Weighted clusters for the spin-1 bilinear-biquadratic model on a six-coordinated cubic net, b = −1

Spins 1 sit on an infinite six-coordinated cubic net. Its 3D cell has four sites (A1 to A4), and A2(1,0,−1) is A2 shifted by (1,0,−1) cells. Each cell's twelve bonds are equivalent, with J = 1: A1–A2, A1–A2(1,0,−1), A1–A3, A1–A3(1,−1,0), A1–A4(0,−1,0), A1–A4(0,0,−1), A2–A3(0,−1,0), A2–A3(0,0,1), A2–A4, A2–A4(−1,−1,0), A3–A4, A3–A4(−1,0,−1).
H = Σ J [Sᵢ·Sⱼ + b (Sᵢ·Sⱼ)²] counts each bond once, with b = −1 and ħ = 1. Bound the ground-state energy per site, e.

Bounds are rounded outwards (lower ones down, upper ones up), and a tiny safety margin can shift even round values. Gaps and percentages come from the printed numbers.

Let c be the mean of ⟨S·S⟩ over the bonds and q that of ⟨(S·S)²⟩ over the bonds. Then e = 3c − 3q. One bond has S·S = −2, −1, 1 at total spin 0, 1, 2, with levels −6, −2, 0. Term by term, e ≥ −3 × 6 = −18.0000.

Any state bounds e from above. These repeat a unit along the given cell vectors, perhaps with commuting or disjoint gates on top, so that interval arithmetic can evaluate them on the infinite lattice.
optimized unit | repeated by | e ≤
eight unentangled spins | (1,1,0) (1,0,1) (0,1,1) | −9 + 10⁻⁶
two 8-site clusters | (1,0,1) (1,0,−1) (0,2,0) | −9.2950
one 8-site cluster joined by two 3-site and one 2-site gate | (1,1,0) (1,0,1) (0,1,1) | −9.4392

For Anderson's cluster bound, spread one cell's total couplings, 12 for c and −12 for q, over the matching terms in a cluster, to make an operator W. Averaged over its symmetry copies, ⟨W⟩ = 4e in the ground state, so e ≥ λ/4 for its lowest eigenvalue λ. The weights can be tuned, and other terms added with weights that cancel over equivalent places, since neither changes that average. These are six of 34 clusters tried with tuned weights, each the best trade-off of bound and simplicity in its size range, except III, picked as a weaker contrast:
I, A1 with three of its six neighbours: A1, A2, A4(0,0,−1), A3(1,−1,0)
II, A1 with four of its six neighbours: A1, A2, A2(1,0,−1), A3, A4(0,−1,0)
III, a hexagon: A1, A2, A4, A1(0,0,1), A2(1,0,0), A4(0,−1,0)
IV, A1 with its six neighbours: A1, A2, A3, A4(0,−1,0), A4(0,0,−1), A2(1,0,−1), A3(1,−1,0)
V, A1 with five of its six neighbours and two further sites: A1, A2, A3, A4(0,−1,0), A4(0,0,−1), A3(1,−1,0), A4, A3(0,−1,0)
VI, a hexagon with four of its 21 neighbours: A1, A2, A4, A1(0,1,0), A3(1,0,0), A2(1,0,−1), A3, A4(0,0,−1), A4(0,−1,0), A3(1,−1,0)

The table has certified lower bounds on e, with the number of free weights in brackets. The gap is from a row's best bound to the best trial state's energy, relative to 5.4392, that state's depth below the infinite-temperature energy −4.
cluster | sites | bonds | equal weights | tuned weights | added pair terms | added four-site terms | gap | seconds
I | 4 | 3 | −11.5826 | none free | none free | none free | 39% | <0.1
II | 5 | 4 | −10.8906 | −10.8906 (4) | −10.8906 (6) | −10.8906 (7) | 27% | 0.1
III | 6 | 6 | −12.4388 | none free | none free | none free | 55% | <0.1
IV | 7 | 6 | −10.2292 | none free | none free | none free | 15% | <0.1
V | 8 | 9 | −11.1333 | −10.4670 (8) | −10.4285 (20) | −10.4238 (53) | 18% | 27
VI | 10 | 12 | −10.6716 | −10.2118 (10) | −10.0762 (36) | not run | 12% | 40
On VI, tuned weights close 37% of the gap from −10.6716 and added pair terms 11%. The 5 sites of II beat the 6 of III by 1.5482.

Number the sites of IV from 1 to 7. Equal weights put 2 for c on 1–2, 1–3, 1–4, 1–5, 1–6, 1–7; −2 for q on 1–2, 1–3, 1–4, 1–5, 1–6, 1–7. For total Sᶻ = 3, 4, 5, 6, 7, W's lowest levels are −40.9165, −40.9165, −40.9165, −14.0000, 0.0000, and no other sector goes below the least of them. Interval Cholesky factorization proves W ≥ −40.9165, so e ≥ −10.2292.

The best lower bound is the table's entry for VI with added pair terms, whose certificate isn't printed. So −10.0762 ≤ e ≤ −9.4392, which is 0.4392 to 1.0762 below the unentangled state's −9.
uncertified mean | optimum of cluster VI | best trial state | difference × coefficient in e
c | −1.1255 | −1.0441 | 0.2442
q | 2.2332 | 2.1024 | 0.3924
The last column adds up to 0.6366, which differs from cluster VI's gap of 0.6370 owing to rounding.

Reusing cluster IV, without added terms, at other values of b gives these bounds, beside its uncertified means:
b | e ≥ | c | q
−1.75 | −15.3897 | −1.10 | 2.30
−1.5 | −13.6642 | −1.11 | 2.30
−1.25 | −11.9435 | −1.12 | 2.29
−0.75 | −8.5234 | −1.14 | 2.27
−0.5 | −6.8295 | −1.15 | 2.25
0 | −3.5001 | −1.17 | 2.18
Used as a trial state at another b, the original ground state has energy e + (3q)(b + 1), which can't be below that row's bound. Since e ≤ −9.4392, b = 0 gives q ≥ (−3.5001 + 9.4392)/3 ≥ 1.979 and b = −1.75 gives q ≤ (−15.3897 + 9.4392)/(−2.25) ≤ 2.645.